The saturation field of the periodic Anderson model on the face-centred cubic lattice

Spin-½ electrons move on an infinite three-dimensional lattice. Each site i also has a second orbital, labelled i′. The bond vectors, in the lattice basis, are (1,0,0), (0,1,0), (0,0,1), (1,0,−1), (1,−1,0), (0,1,−1). Each site has twelve bonds.

  H = −Σ_bonds t T_ij + Σ_sites [U₂ d_i′ + ε′ n_i′ − v T_ii′],

with T_ij = Σ_σ (c†_iσ c_jσ + h.c.), n_i = n_i↑ + n_i↓ and d_i = n_i↑ n_i↓. Here t = 1, U₂ = 4, ε′ = −2 and v = 0.75. There are n = 2 electrons per site. A field adds −ω times the total Sᶻ. What is the least ω = ω_c at which the state with all spins up is a ground state?

Bounds are rounded outwards (lower ones down, upper ones up), and Lanczos's values of Δ up. Percentages come from the printed bounds.

A lower bound on ω_c. The polarized state cannot hop, and is an eigenstate of H with energy −2 per site. If one flipped spin changes H by Δ, a dilute gas of them wins for ω < −Δ. Apply S⁻_i, summed over the cells R with phase exp(ik·R) at k = (0, π, π). Lanczos's recursion from this state has the diagonal elements 0, 18/265, ≈−0.012568, ≈0.17793, ≈0.026570 and squared couplings 33.125, ≈76.169, ≈59.912, ≈70.014. Numbers marked ≈ are rounded from exact fractions, which the later steps use. Two vectors give Δ = 9/265 − √(81/70225 + 33.125) ≤ −5.7215, and further ones −10.4248, −12.4647 and −13.6457.
A larger basis has every configuration, up to translation, that H reaches in a few steps from a flip within one site. With 40 of them, the lowest Δ is about −4.172 at k = (0, 0, 0), −5.013 at (0, 0, π/2), −6.609 at (0, 0, π), −7.011 at (0, π/2, −π/2), −5.978 at (0, π/2, π/2), −8.204 at (0, π, π) and −5.835 at (2π/3, 2π/3, 2π/3). At k = (0, π, π) the proved bounds are:
steps | configurations | ω_c is at least
1 | 40 | 8.2036
2 | 178 | 12.0550
3 | 496 | 13.7249
The flip can also fall apart. A hole at k = (0, π, π) changes H by at most −4.0923, and a distant down electron at k = (0, 0, 0) by at most −12.0400, so ω_c ≥ 16.1323, which is better.

An upper bound. Spread the terms of one cell of H − ωSᶻ − μ Σ (n_i + n_i′) over equivalent places in a cluster operator h. The whole is then a positive sum of symmetric copies of h, so if all spins up is lowest in each, it is an exact ground state. The table has the least ω for which this was proved, with each type of term's total shared equally and with the shares optimized. Sites are named by position, so 100 is the site at (1,0,0).
row | sites | bonds | equal weights | optimized | excess over 16.1323 | seconds
(a) | 000 001 | 1 | 24.081 | 24.081 | 49% | 0.1
(b) | 000 001 010 | 3 | 18.110 | 18.110 | 12% | 0.4
(c) | 000 001 010 100 | 6 | 16.133 | 16.133 | 0.0043% | 7

Row (a), with sites numbered from 1 as listed, has bonds 12. At ω = 24.09 and μ = 0, take
  h = −0.75(T_11′ + T_22′)/2 − 6 T_12 + 4(d_1′ + d_2′)/2 − 2(n_1′ + n_2′)/2 − 24.09(Sᶻ_1 + Sᶻ_2)/2 − 24.09(Sᶻ_1′ + Sᶻ_2′)/2.
All spins up has −26.09. With Sᶻ lower by ½, 1, 3/2, … the lowest levels exceed that by about 0.002, 0.005, 7.00, 12.05, 19.04, 24.09, 36.14, 48.18. So ω_c ≤ 24.09. The table's 24.081 has a separate certificate, not shown, with less rounded coefficients.

Row (b) has bonds 12 13 23. At ω = 18.12 and μ = −2.985, take
  h = −0.75(T_11′ + T_22′ + T_33′)/3 − 6(T_12 + T_13 + T_23)/3 + 4(d_1′ + d_2′ + d_3′)/3 + 0.985(n_1′ + n_2′ + n_3′)/3 + 2.985(n_1 + n_2 + n_3)/3 − 18.12(Sᶻ_1 + Sᶻ_2 + Sᶻ_3)/3 − 18.12(Sᶻ_1′ + Sᶻ_2′ + Sᶻ_3′)/3.
All spins up has −14.15. The levels exceed that by about 0.002, 0.003, 0.005, 2.68, 5.39, 8.10, 11.43, 14.76, 18.13, 24.16, 30.20, 36.24. So ω_c ≤ 18.12. The table's 18.110 has a separate certificate.

Row (c) has bonds 12 13 14 23 24 34. At ω = 16.14 and μ = −3.974, take
  h = −0.75(T_11′ + T_22′ + T_33′ + T_44′)/4 − 6(T_12 + T_13 + T_14 + T_23 + T_24 + T_34)/6 + 4(d_1′ + d_2′ + d_3′ + d_4′)/4 + 1.974(n_1′ + n_2′ + n_3′ + n_4′)/4 + 3.974(n_1 + n_2 + n_3 + n_4)/4 − 16.14(Sᶻ_1 + Sᶻ_2 + Sᶻ_3 + Sᶻ_4)/4 − 16.14(Sᶻ_1′ + Sᶻ_2′ + Sᶻ_3′ + Sᶻ_4′)/4.
All spins up has −10.192. The levels exceed that by about 0.0009, 0.002, 0.003, 0.004, 1.51, 3.06, 4.60, 6.15, 8.64, 11.13, 13.62, 16.14, 20.18, 24.21, 28.25, 32.28. So ω_c ≤ 16.14. The table's 16.133 has a separate certificate.

Result: 16.1323 ≤ ω_c ≤ 16.133. So no larger complex can lie more than 0.0007 per flip below the best of the trial states. The upper bound comes from the separate certificate for row (c).